Enclosing the natural occupation numbers of the triaminocyclopropenyl cation

The triaminocyclopropenyl cation, C₃H₆N₃⁺, is the planar ring C(NH₂)–C(NH₂)–C(NH₂), numbered 1 to 3 in that order, with N4 on C1, N5 on C2 and N6 on C3. The ring atoms lie on a circle in the yz plane, with z pointing from its centre to C1 and numbers increasing from +z towards +y, and outside bonds are radial (120° angles within substituents). Its bonds, and their symmetric copies, are C1–C2 = 1.39, C1–N4 = 1.33 and N–H = 1.01 Å. Ĥ is the Coulomb Hamiltonian of 8 π electrons (36 more are frozen) in 6 orbitals: π₁² π₂² π₃² π₄² of Hartree–Fock (RHF) in cc-pVDZ, and the 2 virtual π combinations closest to the STO-3G space. Its rounded integrals define a finite-basis problem, not the continuum one. Energies are in mEh, with totals counted from E(RHF) = −280.214 Eh. The Fock levels are π₁ −786, π₂ −662, π₃ −662, π₄ −499, π₅ 117 and π₆ 117. Percentages are uncertified weights of vectors in excitations i → a of the RHF determinant (only the largest are listed).

ψ is the lowest of 57 ¹A₁ states (in C₂v), and n₁ ≥ … ≥ n₆ are the eigenvalues of its spin-summed one-electron density matrix. Given sharp floors L under its energy and β under the next level, bound them from the energies E and occupations of trial states φ: Ritz vectors in the Hartree–Fock determinant's Krylov spaces. Bounds are rounded outwards. Widths are taken from the printed bounds; other table entries, intermediate steps and diagnostics use unrounded values.

As an exception, sums of occupations come from their rounded bounds. The margin (±) from Weyl's inequality is rounded up.

The second ¹A₁ level (86% π₄ → π₆), rounded down, is β = 336. A verified Cholesky factorization of Ĥ − β plus a rank-one term proves that only ψ lies below it (this step needs the whole matrix, and is not timed below). A converged Temple bound gives L ≈ −26.70441. By Eckart, the angle between φ and ψ has sin²θ ≤ (E − L)/(β − L). Half of any orbital's occupation is a probability, sin²α, and no measurement separates two states by more than their angle, so α moves by at most θ. By min–max this holds for each n_k.

Krylov 2 lies 1.5869 above L, so θ ≤ arcsin √(1.5869/362.704) ≈ 0.06620. Its n₅ = 0.0212 has α = 0.1030, so ψ's lies between 2 sin²(0.1030 − θ) and 2 sin²(0.1030 + θ), in [0.002, 0.057]. Its n₄ = 1.9752 has α = 1.4592, so ψ's lies between 2 sin²(1.4592 − θ) and 2 sin²(1.4592 + θ), in [1.937, 1.996]. Weyl's inequality with the trace distance gives only n₅ = 0.0212 ± 0.133, which does not even prove it positive. The last column divides by the uncertified true n₅ = 0.0251.
φ | dimension | ms to find φ | E − L | θ ≤ | true θ (uncertified) | n₄ of φ | of ψ | n₅ of φ | of ψ | width/n₅
RHF | 1 | <0.1 | 26.7 | 0.275 | 0.16 | 2 | [1.852, 2] | 0 | [0, 0.148] | 5.9
Krylov 2 | 2 | 0.4 | 1.59 | 0.0662 | 0.041 | 1.9752 | [1.937, 1.996] | 0.0212 | [0.002, 0.057] | 2.2
Krylov 4 | 4 | 0.6 | 0.0670 | 0.0136 | 0.0098 | 1.9656 | [1.958, 1.973] | 0.0250 | [0.019, 0.032] | 0.52
Krylov 6 | 6 | 0.8 | 0.00253 | 0.00264 | 0.0015 | 1.9660 | [1.9646, 1.9674] | 0.0251 | [0.0239, 0.0263] | 0.096

With Krylov 6's θ ≤ 0.00264:
occupation | φ's natural orbital | in φ | α | in ψ
n₁ | 60% π₁ | 1.9965 | 1.5292 | [1.99609, 1.99698]
n₂, n₃ | degenerate | 1.9936 | 1.5144 | [1.9930, 1.9943]
n₄ | 60% π₄ | 1.9660 | 1.4400 | [1.9646, 1.9674]
n₅, n₆ | degenerate | 0.0251 | 0.1122 | [0.0239, 0.0263]

The weak occupations, from n₅ on, add up to [0.0478, 0.0526], while 8 less the others gives [0.0470, 0.0534]. Between 0.02 and 1.98, a common rule for choosing active orbitals, lie n₄ to n₆, and provably no others. Lowering L by 0.1 would widen n₅ to [0.018, 0.034], by 1 to [0.007, 0.054] and by 10 to [0, 0.150].